An image state above a dielectric film in a pressing field

A film of thickness d = 50 and permittivity 2 lies on a substrate of permittivity 6, so v = (1/12)/z + (1/9)Σ (−1/6)ⁿ⁻¹/(z + 50n) over n ≥ 1. In atomic units H = −½ d²/dz² + V on the continuum z > 0, with a hard wall at 0 and V = −v + 0.0002z. Enclose E, the second level.

Bounds are rounded outwards (lower ones down, upper ones up), and coefficients so as to raise the parabola. Gaps and percentages come from the printed numbers.

Near 0, v ≈ (1/12)/z + 0.002055, and far out v ≈ (5/28)/z − (200/49)/z². Since V ≥ −(5/28)/z, the Coulomb level with one node, n = 2, gives E ≥ −(5/28)²/(2·2²) = −25/6272. V is concave in z², so it lies below the parabola −0.001508 + 0.000004036z² that touches at z = 35. Its frequency is ω = √0.000008072, so E ≤ −0.001508 + 3.5ω ≤ 0.008436.

Some values, each from the unrounded v:
z | z·v | V | parabola
0.9 | 0.0851 | −0.0944 | −0.00150
3 | 0.0891 | −0.0291 | −0.00147
8 | 0.0974 | −0.0106 | −0.00125
20 | 0.112 | −0.00162 | 1.06e-4
30 | 0.121 | 0.00196 | 0.00212
50 | 0.133 | 0.00733 | 0.00858
80 | 0.144 | 0.0142 | 0.0243
200 | 0.161 | 0.0392 | 0.160

Temple's E ≥ ⟨H⟩ − variance/(ρ − ⟨H⟩) needs a floor ρ under all but two levels. Counting nodes in a staircase below V gives ρ = 0.01061.

Lehmann's and Ritz's bounds from z (1 + (α − 1/12)z)exp(−αz), with a geometric sequence of α chosen afresh in each row. The moments (uncertified) are Ritz's, and the variance is that of the mixture with the highest Temple bound. Gaps are relative to the last ⟨v⟩.
functions | first α | ratio | ⟨z⟩ | ⟨v⟩ | variance | lower | upper | gap/⟨v⟩ | seconds, given the α
2 | 0.076 | 1.3 | 35.7 | 0.00498 | 1.7e-6 | 0.00573 | 0.00611 | 0.066 | 0.02
3 | 0.12 | 1.2 | 31.5 | 0.00569 | 4.1e-7 | 0.005771 | 0.005859 | 0.015 | 0.02
4 | 0.09 | 1.2 | 30.7 | 0.00575 | 2.7e-7 | 0.005799 | 0.005825 | 0.0045 | 0.02
6 | 0.08 | 1.2 | 30.4 | 0.00577 | 2.2e-8 | 0.0058122 | 0.0058141 | 3.3e-4 | 0.04
9 | 0.09 | 1.2 | 30.4 | 0.00577 | 1.3e-9 | 0.005813701 | 0.005813792 | 1.6e-5 | 0.04
13 | 0.08 | 1.2 | 30.4 | 0.00577 | 7.2e-12 | 0.0058137664 | 0.0058137679 | 2.6e-7 | 0.06

So 0.0058137664 ≤ E ≤ 0.0058137679. Half of the variance comes from z < 55 with two functions, and from z < 45 with 13. Relative to ⟨v⟩, the earlier lower bound falls short of the best upper one by 170% (Coulomb).

Varying d:
d | parabola | lower | upper
17.5 | 0.007733 | 0.0048014 | 0.0048016
35 | 0.00819 | 0.0054958 | 0.0054960
50 | 0.008436 | 0.0058137 | 0.0058138
70 | 0.008656 | 0.0060784 | 0.0060786
140 | 0.009038 | 0.0065026 | 0.0065029